Replacing the long-range repulsion in a C₁₂H₁₀ non-Kekulé diradical with two squares by a short-range lower bound

The molecule is C₁₂H₁₀, with the SMILES [CH2]C([CH2])=CC1=C(C2=CC=C2)C=C1. Its 12 carbons, numbered in that order, have one π orbital each, and the 13 bonds are 1–2–3, 4–5–…–10, 11–12, 2–4, 5–12, 6–11 and 7–10. The Hamiltonian is H = −t Σ hᵢⱼ + U Σ nᵢ↑nᵢ↓ + Σ Vᵢⱼ(nᵢ − 1)(nⱼ − 1), where hᵢⱼ = Σσ (c†ᵢσ cⱼσ + h.c.) hops along a bond. Here t = 2.4 eV and U = 8 eV. The geometry is idealized as flat, with bonds of 1.4 Å, regular rings, radial bonds from the rings and 120° angles in the chains; 1–2–4–5, 2–4–5–6 and 5–6–7–10 are trans. The last sum has each pair of atoms once. At r Å apart, Vᵢⱼ is the screened form U/(2√(1 + 0.6117r²)) rounded to 0.01 eV, which at the shortest distances gives 2.70 eV at 1.40 Å, 2.17 eV at 1.98 Å and 1.87 eV at 2.42 Å.

E₀ is the lowest energy of this finite Pariser–Parr–Pople model with 12 π electrons. How much of the repulsion can a short-range model keep, while staying below it as an operator?

Bounds are rounded outwards (lower ones down, upper ones up), and the uniform repulsion W is rounded down. Errors come from the printed numbers.

Up to one-body terms the repulsion is ½Σᵢⱼ Vᵢⱼnᵢnⱼ, with Vᵢᵢ = U. Some of its rows are:
atom 1: 8.00, 2.70, 1.87, 1.87, 1.31, 0.99, 0.87, 0.86, 0.70, 0.70, 0.89, 1.09
atom 2: 2.70, 8.00, 2.70, 2.70, 1.87, 1.28, 1.04, 0.98, 0.79, 0.82, 1.15, 1.53
atom 3: 1.87, 2.70, 8.00, 1.87, 1.66, 1.17, 0.93, 0.84, 0.70, 0.75, 1.18, 1.67
atom 4: 1.87, 2.70, 1.87, 8.00, 2.70, 1.77, 1.42, 1.32, 0.99, 1.03, 1.42, 1.77
atom 5: 1.31, 1.87, 1.66, 2.70, 8.00, 2.70, 1.77, 1.42, 1.10, 1.24, 2.17, 2.70
atom 6: 0.99, 1.28, 1.17, 1.77, 2.70, 8.00, 2.70, 1.77, 1.42, 1.77, 2.70, 2.17

Put xᵢ = nᵢ − 1, so that Σxᵢ = 0; all eigenvalues below are on such neutral vectors. If V − W is positive semidefinite on them, dropping ½x·(V − W)x can only lower the energy. This is Onsager's argument, and it leaves the repulsion W and a one-body potential. The simpler model's ground state, tried in the full H, also gives an upper bound. A uniform on-site W can be as large as V's least eigenvalue, 4.571 eV, whose charge pattern is (0.02, −0.13, 0.03, 0.23, −0.45, 0.53, −0.45, 0.20, −0.15, 0.21, −0.28, 0.25). With W = 4.57 eV, the dropped term's mean in H's numerical ground state is spread over V's eigenvectors as follows.

eigenvalue v | ⟨x²⟩ along it | ½(v − 4.57)⟨x²⟩
4.571 | 0.5409 | 0.0003
4.728 | 0.4775 | 0.038
4.846 | 0.4399 | 0.061
5.197 | 0.4071 | 0.128
5.309 | 0.4194 | 0.155
5.777 | 0.2745 | 0.166
5.971 | 0.2274 | 0.159
6.235 | 0.2353 | 0.196
6.594 | 0.2015 | 0.204
9.306 | 0.1054 | 0.250
11.891 | 0.0394 | 0.144

A small semidefinite program then chooses, for each of three ranges, a W that is positive semidefinite on neutral vectors and makes that mean nearly least, and V − W ⪰ 0 is checked exactly after rounding. The longest-ranged W is not shown. The table has each entry where some W isn't 0.

atom or pair | V | W on-site | W up to one bond
1 | 8.00 | 6.16 | 5.74
2 | 8.00 | 4.19 | 5.60
3 | 8.00 | 5.83 | 5.91
4 | 8.00 | 5.23 | 5.66
5 | 8.00 | 4.18 | 5.07
6 | 8.00 | 4.51 | 5.46
7 | 8.00 | 4.31 | 5.01
8 | 8.00 | 4.83 | 5.86
9 | 8.00 | 4.87 | 6.32
10 | 8.00 | 4.70 | 5.51
11 | 8.00 | 4.74 | 5.78
12 | 8.00 | 4.87 | 5.26
1–2 | 2.70 | 0 | 0.56
2–3 | 2.70 | 0 | 0.59
2–4 | 2.70 | 0 | 0.50
4–5 | 2.70 | 0 | 0.41
5–6 | 2.70 | 0 | 0.27
5–12 | 2.70 | 0 | 0.20
6–7 | 2.70 | 0 | 0.45
6–11 | 2.70 | 0 | 0.51
7–8 | 2.70 | 0 | 0.26
7–10 | 2.70 | 0 | 0.06
8–9 | 2.70 | 0 | 0.87
9–10 | 2.70 | 0 | 0.71
11–12 | 2.70 | 0 | 0.45

Each interacting model's energy is certified by Barta's inequality in Lieb's cone of spin-reflection-positive states, in about 16 s. The best determinant found, with Sᶻ = 1, gives −20.074 eV, which is 1.638 eV above the last row's upper bound. Errors are measured from that bound, as shares of this correlation energy.

W | largest eigenvalue of V − W | dropped term's mean in H's state | Σ⟨nᵢ↑nᵢ↓⟩ in the simpler model | E₀ ≥ | E₀ ≤ | lower bound's error
none (Hartree) | 11.89 | 9.196 | degenerate | −33.894 | – | 744%
uniform on-site | 7.32 | 1.501 | 1.87 | −23.342 | −21.567 | 100%
on-site | 7.01 | 1.159 | 1.82 | −22.967 | −21.605 | 77%
up to one bond | 5.31 | 0.506 | 1.75 | −22.246 | −21.682 | 33%
up to two bonds | 2.84 | 0.230 | 1.71 | −21.947 | −21.707 | 14%
all of V | 0.00 | 0.000 | 1.68 | −21.713 | −21.712 | –

Cutting V off in the fluctuations x, while keeping the one-body potential, isn't safe. Taking U alone or U and the bonds' Vᵢⱼ as W leaves least eigenvalues of −3.43 and −3.85 eV in V − W, and gives energies of about −17.946 and −21.411 eV, both above E₀.